BH⁵⁺ at a bond length of 2.5, 5dδ state: a lower bound for an excited state, by cutting at its nodes

An electron moves around two fixed nuclei on the z axis: A, of charge 5, at z = −1.25, and B, of charge 1, at z = 1.25. The boron nucleus is A, not B. The electron's distances are a from A and b from B. In atomic units, without the constant Coulomb energy between A and B,
  H = −∇²/2 + V, with V = −5/a − 1/b.
Use the prolate spheroidal coordinates λ = 2(a + b)/5 and μ = 2(a − b)/5, and let p = λ² − μ², so that λ ≥ 1, −1 ≤ μ ≤ 1 and V = 16μ/(5p) − 24λ/(5p). The eigenfunctions with angular momentum 2 about the axis can be taken to be (x + iy)² times a function of λ times a function of μ. E is the energy of the one with two nodes in λ and no nodes in μ, named here by its united-atom limit. Numerically, E ≈ −0.659084 (computed). The task is to prove E ≥ −0.66 without a basis set.

With the factor (x + iy)² taken out, 3.125p(H + 0.66) acts as the sum of
  L = −(λ² − 1)∂²/∂λ² − 6λ∂/∂λ + 2.0625λ² − 15λ and
  M = −(1 − μ²)∂²/∂μ² + 6μ∂/∂μ + 10μ − 2.0625μ².
Let F be L's eigenvalue with two nodes, and G be M's with no nodes. If −0.66 is replaced by a higher energy, F + G falls, because p > 0, and it vanishes at E. So the claim is that F + G ≥ 0. Numerically F ≈ 2.6293 and G ≈ −2.5936, so the two lower bounds can afford to lose 0.0357 between them.

To bound an eigenvalue with n nodes, cut the range at any n points. Vanishing there is n conditions, so by the min–max principle the eigenvalue is at least the lowest of the pieces' own lowest eigenvalues, for functions that vanish at the cuts. Nothing is lost if the cuts are at the true nodes. By Barta's inequality, a piece's lowest eigenvalue is at least the infimum of w = Lφ/φ, or Mφ/φ, for any smooth φ that is positive inside it. Take φ to be exp(−S) times a factor that vanishes at the cuts, with separate coefficients in S on each piece. Each round works on one variable, and first tries moving its cuts, if any are free to move. If there are none, or that wins back too little of the loss, it adds a term instead. The terms to try are drawn at random from a short list, with some constants sized from the computed mean of λ on its outermost piece. They are judged by the total over the pieces, since moving the cuts can share out a gain. Optimized values are only computed. The losses come from the printed numbers, as does the final percentage, which is rounded up.

A hydrogen-like 5d orbital with this energy has its radial nodes at r ≈ 1.89 and 4.20. At that distance from the axis in the midplane, λ = √(1 + 0.64r²), so first cut at λ = 1.8 and 3.5. With only λ in S, some piece has no bound (computed), so include ln(λ) too.
On 1 ≤ λ ≤ 1.8, with φ = (1.8 − λ) exp(−αλ − β ln(λ)),
  w = −β(λ² − 1)/λ² + 6β + (6α − 15)λ + 2.0625λ² − 2β(λ² − 1)/(λ(1.8 − λ)) − 2α(λ² − 1)/(1.8 − λ) + 6λ/(1.8 − λ) − (β/λ + α)²(λ² − 1).
The best choice is α ≈ 2.46 and β ≈ −0.310, for which inf w ≈ 7.4.
On 1.8 ≤ λ ≤ 3.5, with φ = (3.5 − λ)(λ − 1.8) exp(−αλ − β ln(λ)),
  w = −β(λ² − 1)/λ² + 6β + (6α − 15)λ + 2.0625λ² + 2β(5.3 − 2λ)(λ² − 1)/(λ(3.5 − λ)(λ − 1.8)) − (2 + 31.8λ − 14λ²)/((3.5 − λ)(λ − 1.8)) + 2α(5.3 − 2λ)(λ² − 1)/((3.5 − λ)(λ − 1.8)) − (β/λ + α)²(λ² − 1).
The best choice is α ≈ 1.00 and β ≈ 1.49, for which inf w ≈ 0.3.
On λ ≥ 3.5, with φ = (λ − 3.5) exp(−αλ − β ln(λ)),
  w = −β(λ² − 1)/λ² + 6β + (6α − 15)λ + 2.0625λ² + 2β(λ² − 1)/(λ(λ − 3.5)) + 2α(λ² − 1)/(λ − 3.5) − 6λ/(λ − 3.5) − (β/λ + α)²(λ² − 1).
The best choice is α ≈ 1.43 and β ≈ −1.43, for which inf w ≈ −2.5.

μ needs no cut.
On −1 ≤ μ ≤ 1, with φ = exp(−αμ),
  w = −α²(1 − μ²) + (10 − 6α)μ − 2.0625μ².
The best choice is α ≈ 1.60, for which inf w ≈ −2.640.

Round 1. The bounds lose 5.1 on F and 0.046 on G, so work on F. The lowest piece is λ ≥ 3.5. A piece's level rises as it shrinks, so adjust the cuts numerically, towards equal bounds. Rounded, the new cuts are at λ = 2.074 and 3.909, and inf w on the pieces is 2.28, 2.29 and 2.29.

Round 2. The bounds lose 0.35 on F and 0.046 on G, so work on F. An attempt to move the cuts gains little. The piece whose bound is furthest below its own computed level is λ ≥ 3.909, where the best S is about 1.436λ − 1.79 ln(λ), for which w is 20.31, 2.89, 3.22, 9.77 and 23.78 at λ = 4.1, 4.9, 6.7, 11.1 and 19.7. Try another term in S:
  term | inf w on each piece
  1/(5 + λ) | 2.38, 2.29, 2.32
  1/(1 + λ) | 2.37, 2.29, 3.20
  1/λ | 2.38, 2.29, 3.23
Keep 1/λ, which has the highest total, so that S = αλ + β ln(λ) + γ/λ.

Round 3. The bounds lose 0.34 on F and 0.046 on G, so work on F. The lowest piece is 2.074 ≤ λ ≤ 3.909. A piece's level rises as it shrinks, so adjust the cuts numerically, towards equal bounds. Rounded, the new cuts are at λ = 2.0587 and 3.8647, and inf w on the pieces is 2.6056, 2.6045 and 2.6061.

Round 4. The bounds lose 0.025 on F and 0.046 on G, so work on G. The best S is about 1.597μ, for which w is −2.531, −2.637, −2.550, −2.305 and −1.904 at μ = −0.9, −0.5, 0, 0.4 and 0.8. Try another term in S:
  term | inf w
  μ⁴ | −2.6291
  ln(2 + μ) | −2.6176
  μ² | −2.6030
Keep μ², so that S = αμ + βμ².

Round 5. The bounds lose 0.025 on F and 0.0094 on G, so work on F. An attempt to move the cuts gains little. The piece whose bound is furthest below its own computed level is λ ≥ 3.8647, where the best S is about 1.338466λ + 0.194 ln(λ) + 8/λ, for which w is 5.338, 2.610, 2.606, 5.404 and 36.982 at λ = 4, 4.9, 6.6, 11 and 19.6. Try another term in S:
  term | inf w on each piece
  1/(5 + λ) | 2.6203, 2.6047, 2.6093
  ln(1 + λ) | 2.6192, 2.6047, 2.6312
  1/(1 + λ) | 2.6230, 2.6047, 2.6287
  ln(5 + λ) | 2.6211, 2.6047, 2.6218
Keep 1/(1 + λ), which has the highest total, so that S = αλ + β ln(λ) + γ/λ + δ/(1 + λ).

Round 6. The bounds lose 0.025 on F and 0.0094 on G, so work on F. The lowest piece is 2.0587 ≤ λ ≤ 3.8647. A piece's level rises as it shrinks, so adjust the cuts numerically, towards equal bounds. Rounded, the new cuts are at λ = 2.0589 and 3.8641, and inf w on the pieces is 2.6200, 2.6221 and 2.6204.

The bounds are now about 2.6200 and −2.6030, whose sum is safely positive. So it is enough to prove F ≥ 2.61 and G ≥ −2.61. On each piece, try subsets of the terms, and keep the fewest that leave room for rounding. Round their coefficients one at a time, optimizing the rest again. With these rounded coefficients, each piece's inequality is one for a polynomial on an interval, and is proved by Bernstein subdivision:
  1 ≤ λ ≤ 2.0589: φ = (2.0589 − λ) exp(−S) with S = 4.616λ − 15.76 ln(λ) − 2.8/λ − 40/(1 + λ) gives w ≥ 2.61
  2.0589 ≤ λ ≤ 3.8641: φ = (3.8641 − λ)(λ − 2.0589) exp(−S) with S = 1.432λ − 0.2 ln(λ) − 0.08/λ gives w ≥ 2.61
  λ ≥ 3.8641: φ = (λ − 3.8641) exp(−S) with S = 1.435λ − 1.67 ln(λ) + 15/λ − 20/(1 + λ) gives w ≥ 2.61
  −1 ≤ μ ≤ 1: φ = exp(−S) with S = 1.625μ + 0.024μ² gives w ≥ −2.61
Hence F + G ≥ 0, and E ≥ −0.66, which is within 0.14% of the computed E.